Metropolis dynamics of the ferromagnetic Ising chain in a field

Each site of an infinite chain has a spin + or −. A configuration's weight has a factor 9 for each pair of equal neighbours and 2 for each + spin. Each site flips at the rate min(1, new weight/old weight). Bound the generator's gap Δ in equilibrium.

All bounds are rounded outwards (lower ones down, upper ones up). The percentage width comes from the printed bounds, as does the percentage after “at least”, which is rounded down.

Minus the generator is H = Σhᵢ, where hᵢ flips site i (the dot), and is a projector times the sum g of its two rates:
context | + → − | − → + | g
+·+ | 1/162 | 1 | 163/162
+·− −·+ | 1/2 | 1 | 3/2
−·− | 1 | 2/81 | 83/81

Path coupling gives Δ ≥ κ if a one-site difference between two copies always heals faster, by κ, than it spreads. It spreads to a neighbour at the difference of that neighbour's two flip rates. The worst contexts, one for each net rate:
context | healing rate | spreading rates at offsets −1,1 | net
−+·−− | 3/2 | 1/2, 79/81 | 2/81
++·++ | 163/162 | 40/81, 40/81 | 1/54
++·+− | 163/162 | 40/81, 1/2 | 1/81
−+·+− | 163/162 | 1/2, 1/2 | 1/162
−−·−− | 83/81 | 79/81, 79/81 | −25/27
So it fails.

On 2 free sites (in parentheses) between fixed ones, the nonzero blocks of H are
+(++,+−,−+,−−)+: [[2,−1,−1,0], [−162,243,0,−81], [−162,0,243,−81], [0,−162,−162,324]]/162, characteristic polynomial x(2x − 3)(162x² − 569x + 329), eigenvalues 0, 0.730, 3/2, 2.78
+(++,+−,−+,−−)− (and 1 more with this spectrum): [[82,−81,−1,0], [−162,243,0,−81], [−162,0,324,−162], [0,−162,−4,166]]/162, eigenvalues 0, 0.805, 1.97, 2.26
−(++,+−,−+,−−)−: [[162,−81,−81,0], [−162,324,0,−162], [−162,0,324,−162], [0,−4,−4,8]]/162, characteristic polynomial x(x − 2)(81x² − 247x + 89), eigenvalues 0, 0.417, 2, 2.63

On 3 free sites, the slowest blocks of H are
+(+++,++−,+−+,+−−,−++,−+−,−−+,−−−)− (and 1 more with this spectrum): [[83,−81,−1,0,−1,0,0,0], [−162,244,0,−81,0,−1,0,0], [−162,0,405,−162,0,0,−81,0], [0,−162,−4,247,0,0,0,−81], [−162,0,0,0,324,−81,−81,0], [0,−162,0,0,−162,486,0,−162], [0,0,−162,0,−162,0,486,−162], [0,0,0,−162,0,−4,−4,170]]/162, eigenvalues 0, 0.520, 1.30, 1.55, 2.14, …
−(+++,++−,+−+,+−−,−++,−+−,−−+,−−−)−: [[163,−81,−1,0,−81,0,0,0], [−162,324,0,−81,0,−81,0,0], [−162,0,486,−162,0,0,−162,0], [0,−162,−4,328,0,0,0,−162], [−162,0,0,0,324,−81,−81,0], [0,−162,0,0,−162,486,0,−162], [0,0,−4,0,−162,0,328,−162], [0,0,0,−4,0,−4,−4,12]]/162, eigenvalues 0, 0.213, 1.31, 1.64, 2.36, …

The transfer matrix on +, − is [[18,1], [2,9]]. From x² − 27x + 160 = 0 its top eigenvalue is (27 + √89)/2, with left vector (1, 0.1085) and right (1, 0.2170). Unrounded, these give P(++) = 0.965, P(+−) = 0.012, P(−+) = 0.012, P(−−) = 0.011.

Upper bounds. A test function Σₓe^(ikx)uₓ gives Δ ≤ f/S, its Dirichlet form over its variance, per site. Below, [w] is 1 where the string w occurs and 0 elsewhere. For u = spin at k = 0, f sums probability × rate × |change|² over one direction of each move that contributes: +(−→+) 0.01164 × 1 × 4; −(−→+)+ 0.005749 × 1 × 4; −(−→+)− 0.005614 × 2/81 × 4. S is the Fourier sum of the covariances at all distances, and both come from unrounded values. The best few distinct bounds from each length of string, with k the best multiple of π/2 or π/3 for each u:
u | mean | covariance at distance 0, 1, … | k | S | f | Δ ≤
spin | 0.954 | 0.0899, 0.0433, 0.0209 | 0 | 0.257 | 0.0701 | 0.273
[++] | 0.965 | 0.0334, 0.0219, 0.0106 | 0 | 0.1182 | 0.03505 | 0.297
[−−] | 0.0114 | 0.0112, 0.00548, 0.00264 | 0 | 0.03242 | 0.01205 | 0.372
[+++] | 0.954 | 0.0440, 0.0326, 0.0214 | 0 | 0.192 | 0.0637 | 0.332
[−−−] | 0.00561 | 0.00558, 0.00274, 0.00134 | 0 | 0.01624 | 0.006298 | 0.388
[++++] | 0.943 | 0.0542, 0.0430, 0.0319, 0.0209 | 0 | 0.285 | 0.103 | 0.362
Optimizing u on 2, 3, 4, 7, 9 sites (2, 4, 8, 64, 256 parameters, 0.6 s) gives Δ ≤ 0.273, 0.262, 0.254, 0.244, 0.241 at k = 0.

Lower bounds. Let εₘ be the least nonzero level of m consecutive terms with the worst fixed boundary. Terms more than 1 apart commute, so their products are ≥ 0, and ‖h‖ ≤ 3/2. Squaring the block and adding its translates, as Knabe did, then gives Δ ≥ (mεₘ − 3/2)/(m − 1), which no length below makes positive. More flexibly, a semidefinite program makes Σᵢⱼhᵢhⱼ/(m − |i − j|) − γΣhᵢ/m + Y⊗1 − 1⊗Y ≥ 0 on the block, where Y acts on the excited states of m − 1 terms, within each class of strings that they connect. Over all translates Y cancels and only distant products are missing, so H² ≥ γH and Δ ≥ γ.
m | largest matrix | εₘ ≥ | that boundary | unknowns in Y | γ | seconds
2 | 4 | 0.4174 | −…− | 4 | fails (≈ −0.096) | 0.01
3 | 8 | 0.2126 | −…− | 24 | fails (≈ −0.014) | 0.01
4 | 16 | 0.1324 | −…− | 112 | 0.0360 | 0.04
5 | 32 | 0.0990 | −…− | 480 | 0.0721 | 0.1
6 | 64 | 0.0860 | −…− | 1984 | 0.101 | 2
7 | 128 | 0.0829 | −…− | 8064 | 0.127 | 74
8 | 256 | 0.0849 | −…− | – | not run | 0.1

What mattered at m = 6. Each version of that inequality is limited by a worst block state (uncertified), whose products at distance 0, 1, … add up to about the best γ, in units of its energy. With Y = 0 it has 5, 18, 27, 27, 18, 5% of its energy on successive terms, whereas Y forces equal shares.
version | % of its energy in the leading contexts | products by distance | γ
Y = 0 | −·−: 37, +·−: 31, −·+: 31, +·+: 1 | 1.322, −1.511, 0.034, 0.012, 0.003, 0.0004 | none
no products beyond distance 1 | −·−: 49, +·−: 25, −·+: 25, +·+: 1 | 1.261, −1.354 | none
full | −·−: 36, +·−: 31, −·+: 31, +·+: 2 | 1.322, −1.353, 0.057, 0.036, 0.025, 0.015 | 0.101

So 0.127 ≤ Δ ≤ 0.241, a width of 47% of the upper bound. The level ε₈ ≤ 0.0850, with 3, 10, 17, 20, 20, 17, 10, 3% of its energy on successive terms, lies at least 33% below Δ: the ends put it inside the bulk gap.